Adsorbed layer on the rectangular lattice, with V₁, V₂, V₄ and V₅

The infinite rectangular lattice consists of the integer points (x, y), with metric R² = x² + 2y². Each site has an occupation n = 0 or 1, and H = Σ V nᵢnⱼ, counting each pair once, with couplings labelled by symmetry class. The particles model adatoms on the hollow sites of an fcc(110) face, ignoring any lower symmetry of the substrate.

class | R² | example | pairs per site
1 | 1 | (0,0) to (1,0) | 1
2 | 2 | (0,0) to (0,1) | 1
4 | 4 | (0,0) to (2,0) | 1
5 | 6 | (0,0) to (2,1) | 2

Bound the least energy per site E₀ at each coverage θ from 0 to 1/2, for (V₁, V₂, V₄, V₅) = (10, −3, 2, 1), (10, 1, 3, −2) and (3, 1, 1, −1).

With spatial averages θ = ⟨n⟩ and P = ⟨nᵢnⱼ⟩, the energy per site is E = V₁P₁ + V₂P₂ + V₄P₄ + 2V₅P₅. An inequality that holds in every state of a small cluster can be averaged over all the cluster's symmetry images. That makes it a linear constraint on these moments in any configuration, periodic or not. Below, a, b, c, … are the values on a cluster's sites, in order, and brackets give the classes of their pairs. Coexisting domains of two structures attain the chord between their points (θ, E). Kanamori's method proves a chord to be E₀ by writing E minus the chord as a sum of nonnegative terms.

For (10, −3, 2, 1), E = 10P₁ − 3P₂ + 2P₄ + 2P₅. A search of periodic cells suggests these structures, with moments (θ, P₁, P₂, P₄, P₅):
I: the empty lattice; (0, 0, 0, 0, 0); E = 0
II: particles only where x ≡ 0 mod 3 (3-site cell); (1/3, 0, 1/3, 0, 0); E = −1
III: particles only where x ≡ 0 mod 2 (2-site cell); (1/2, 0, 1/2, 1/2, 1/2); E = 1/2

On the pair a (0,0), b (0,1) [in class 2], L₁ = ⟨b(1−a)⟩ = θ − P₂ ≥ 0.
Chord I–II is exact, as E + 3θ = 3L₁ + 10P₁ + 2P₄ + 2P₅ ≥ 0.
On the right triangle a (0,0), b (2,0), c (0,1) [ac in class 2; ab in 4; bc in 5], the integer N = b+c−a has ⟨N⟩ = θ and ⟨N²⟩ = 3θ − 2P₂ − 2P₄ + 2P₅, so N(N−1) ≥ 0 gives L₂ = θ − P₂ − P₄ + P₅ ≥ 0.
On (0,0), (1,0), (2,0) [ab, bc in 1; ac in 4], (a+b+c−1)(a+b+c−2) ≥ 0 gives L₃ = 1 − 3θ + 2P₁ + P₄ ≥ 0.
Chord II–III is exact, as E − (9θ − 4) = L₁ + 2L₂ + 4L₃ + 2P₁ ≥ 0.

So at chemical potential μ the ground state has θ = 1/3 for −3 < μ < 9. A linear program at fixed θ also bounds E₀, starting from the range that the one-site moment leaves each term alone (Fréchet's inequalities). The table gives its bound at the θ of II and III as larger clusters are admitted, and the worst gap there, relative to the 9/4 by which III beats a random arrangement with the same θ, which has E = 11/4.

θ | 1/3 | 1/2 | gap
each term alone (Fréchet) | −1 | −3/2 | 89%
plus L on ≤ 3 sites | −1 | 1/2 | 0

For (10, 1, 3, −2), E = 10P₁ + P₂ + 3P₄ − 4P₅. The candidates are:
I: θ = 0, E = 0
IV: particles only where x + 2y ≡ 0 mod 4 (4-site cell); (1/4, 0, 0, 0, 1/4); E = −1
III: θ = 1/2, E = 0

On (0,0), (2,1) [in class 5], L₄ = ⟨b(1−a)⟩ = θ − P₅ ≥ 0.
Chord I–IV is exact, as E + 4θ = 4L₄ + 10P₁ + P₂ + 3P₄ ≥ 0.
On a (−1,0), b (0,0), c (1,0), d (2,0), e (0,1), add these lines, whose means follow the arrows:
  e − (a + b + c) → −2θ
  2cd + ab + bc → 4P₁
  ac + bd → 2P₄
  −2de → −2P₅
  ae − ce → 0, in a further class 3, with R² = 3
Over 2⁵ states the least sum is −1, so L₅ = 1 − 2θ + 4P₁ + 2P₄ − 2P₅ ≥ 0.
On a (0,0), b (1,0), c (2,0), d (0,1), e (1,1), add:
  c − (a + b + e) → −2θ
  2de + ab + bc → 4P₁
  ad + be → 2P₂
  −2cd → −2P₅
  ae − ce → 0, in class 3
Over 2⁵ states the least sum is −1, so L₆ = 1 − 2θ + 4P₁ + 2P₂ − 2P₅ ≥ 0.
Chord IV–III is exact, as E − (4θ − 2) = (3/2)L₅ + (1/2)L₆ + 2P₁ ≥ 0.
So θ = 1/4 for −4 < μ < 4. At θ = 1/2 the linear program's bound, with Fréchet's inequalities always kept, drops from 0 to −1/2 without L₆. No other single L matters there.

For (3, 1, 1, −1), E = 3P₁ + P₂ + P₄ − 2P₅. The candidates are:
I: θ = 0, E = 0
IV: θ = 1/4, E = −1/2
V: particles only where x + 2y ≡ 0, 1 mod 4 (4-site cell); (1/2, 1/4, 0, 0, 1/2); E = −1/4

Chord I–IV is exact, as E + 2θ = 2L₄ + 3P₁ + P₂ + P₄ ≥ 0.
Chord IV–V is exact, as E − (θ − 3/4) = (1/2)L₄ + (1/4)L₅ + (1/2)L₆ + (1/2)P₄ ≥ 0.
So θ = 1/4 for −2 < μ < 1. At θ = 1/2 the linear program's bound drops from −1/4 to −1/2 without L₆. No other single L matters there.

The searches whose results were kept took 0.06 s, with candidate clusters and inequalities already listed.